Diamagnetism and the Landau bound combined

(a) A particle in the plane has H = Π² + V, where Π = p − A and ħ = 2m = 1. The field curl A is B = 4r² + 1, and V = r⁴. Enclose its lowest energy E₀ over all angular momenta.
(b) As in (a), with B = 4r² + 4.
(c) As in (a), with B = 4r² + 8.

Bounds are rounded outwards (lower ones down, upper ones up). Gaps and percentages come from the rounded numbers as printed.

(a) As [Π₁, Π₂] = iB, Π² − B is a square. By the diamagnetic inequality also Π² ≥ div W − W² for any radial field W, with div W = W′ + W/r. Mixing them in shares θ and 1 − θ gives H ≥ U = V + θB + (1 − θ)(div W − W²).

θ = 1 has U = r⁴ + 4r² + 1, and so E₀ ≥ 1.

θ = 0 with W = r²/5 + 6r/5 has
  U = r⁴ + (−r⁴/25 − 12r³/25 − 36r²/25 + 3r/5 + 12/5) = 24r⁴/25 − 12r³/25 − 36r²/25 + 3r/5 + 12/5
  U − 2 = 24r⁴/25 − 12r³/25 − 36r²/25 + 3r/5 + 2/5 = (r − 1)²(24r²/25 + 7r/5 + 2/5) + r³/25 ≥ 0
so E₀ ≥ 2.

θ = 1/2 with W = r²/3 + 7r/3 has
  U = r⁴ + (1/2)(4r² + 1) + (1/2)(−r⁴/9 − 14r³/9 − 49r²/9 + r + 14/3) = 17r⁴/18 − 7r³/9 − 13r²/18 + r/2 + 17/6
  U − 41/15 = 17r⁴/18 − 7r³/9 − 13r²/18 + r/2 + 1/10 = r(r − 7/8)²(17r/18 + 7/8) + (11/128)(r − 1)² + r/512 + 9/640 ≥ 0
so E₀ ≥ 41/15 > 2.733.

Upper bound. Take A azimuthal, of size r³ + r/2. Radial states see the potential r⁶ + 2r⁴ + r²/4. Take ψ = (1 + 3r²/2)φ with φ = e^(−2r²), so that ψ′/φ = −6r³ − r. Averaging over the normalized φ², ⟨rⁿ⁺²⟩/⟨rⁿ⟩ = (n + 2)/8, so ⟨r²⟩ = 1/4, ⟨r⁴⟩ = 1/8, ⟨r⁶⟩ = 3/32, ⟨r⁸⟩ = 3/32 and ⟨r¹⁰⟩ = 15/128. Then
  norm = ⟨9r⁴/4 + 3r² + 1⟩ = 9/32 + 3/4 + 1 = 65/32
  kinetic = ⟨36r⁶ + 12r⁴ + r²⟩ = 27/8 + 3/2 + 1/4 = 41/8
  potential = ⟨9r¹⁰/4 + 15r⁸/2 + 121r⁶/16 + 11r⁴/4 + r²/4⟩ = 135/512 + 45/64 + 363/512 + 11/32 + 1/16 = 533/256
and E₀ ≤ (41/8 + 533/256)/(65/32) = 369/104 < 3.549.

So 2.733 ≤ E₀ ≤ 3.549, a gap of 26% of ⟨Π²⟩ (3.20). Numerically (uncertified) E₀ ≈ 3.5284. On the same scale the lower bounds 1.000, 2.000 and 2.733 miss it by 79%, 48% and 25%, and the upper by 0.64%.

(b) θ = 1 has U = r⁴ + 4r² + 4, and so E₀ ≥ 4.

θ = 0 with W = r²/2 + r has
  U = r⁴ + (−r⁴/4 − r³ − r² + 3r/2 + 2) = 3r⁴/4 − r³ − r² + 3r/2 + 2
  U − 2 = 3r⁴/4 − r³ − r² + 3r/2 = (3/4)r²(r − 3/2)² + (5/4)r(r − 43/40)² + 71r/1280 ≥ 0
so E₀ ≥ 2.

θ = 3/4 with W = r²/3 + 11r/3 has
  U = r⁴ + (3/4)(4r² + 4) + (1/4)(−r⁴/9 − 22r³/9 − 121r²/9 + r + 22/3) = 35r⁴/36 − 11r³/18 − 13r²/36 + r/4 + 29/6
  U − 24/5 = 35r⁴/36 − 11r³/18 − 13r²/36 + r/4 + 1/30 = (r − 2/3)²(35r²/36 + 37r/54 + 3/40) + 49r²/1080 + 221r/4860 ≥ 0
so E₀ ≥ 24/5 = 4.8.

Upper bound. Take A azimuthal, of size r³ + 2r. Radial states see the potential r⁶ + 5r⁴ + 4r². The state ψ = e^(−ar²/2) has ⟨rⁿ⁺²⟩/⟨rⁿ⟩ = (n + 2)/(2a), and kinetic energy a. So ⟨H⟩ = a + 6/a³ + 10/a² + 4/a, which has a minimum near a = 3.39, and a = 7/2 gives E₀ ≤ 7/2 + 48/343 + 40/49 + 8/7 = 3841/686 < 5.60.

So 4.80 ≤ E₀ ≤ 5.60, a gap of 15% of ⟨Π²⟩ (5.38). Numerically (uncertified) E₀ ≈ 5.547. On the same scale the lower bounds 4.00, 2.00 and 4.80 miss it by 29%, 66% and 14%, and the upper by 0.99%.

(c) θ = 1 has U = r⁴ + 4r² + 8, and so E₀ ≥ 8.

θ = 0 with W = r has
  U = r⁴ + (2 − r²) = r⁴ − r² + 2
  U − 7/4 = r⁴ − r² + 1/4 = (r² − 1/2)² ≥ 0
so E₀ ≥ 7/4 = 1.75.

θ = 9/10 with W = 6r has
  U = r⁴ + (9/10)(4r² + 8) + (1/10)(12 − 36r²) = r⁴ + 42/5
  U − 42/5 = r⁴ ≥ 0
so E₀ ≥ 42/5 = 8.4.

Upper bound. Take A azimuthal, of size r³ + 4r. Radial states see the potential r⁶ + 9r⁴ + 16r². The state ψ = e^(−ar²/2) has ⟨rⁿ⁺²⟩/⟨rⁿ⟩ = (n + 2)/(2a), and kinetic energy a. So ⟨H⟩ = a + 6/a³ + 18/a² + 16/a, which has a minimum near a = 4.91, and a = 5 gives E₀ ≤ 5 + 6/125 + 18/25 + 16/5 = 1121/125 < 8.97.

So 8.40 ≤ E₀ ≤ 8.97, a gap of 6.4% of ⟨Π²⟩ (8.87). Numerically (uncertified) E₀ ≈ 8.949. On the same scale the lower bounds 8.00, 1.75 and 8.40 miss it by 11%, 81% and 6.2%, and the upper by 0.24%.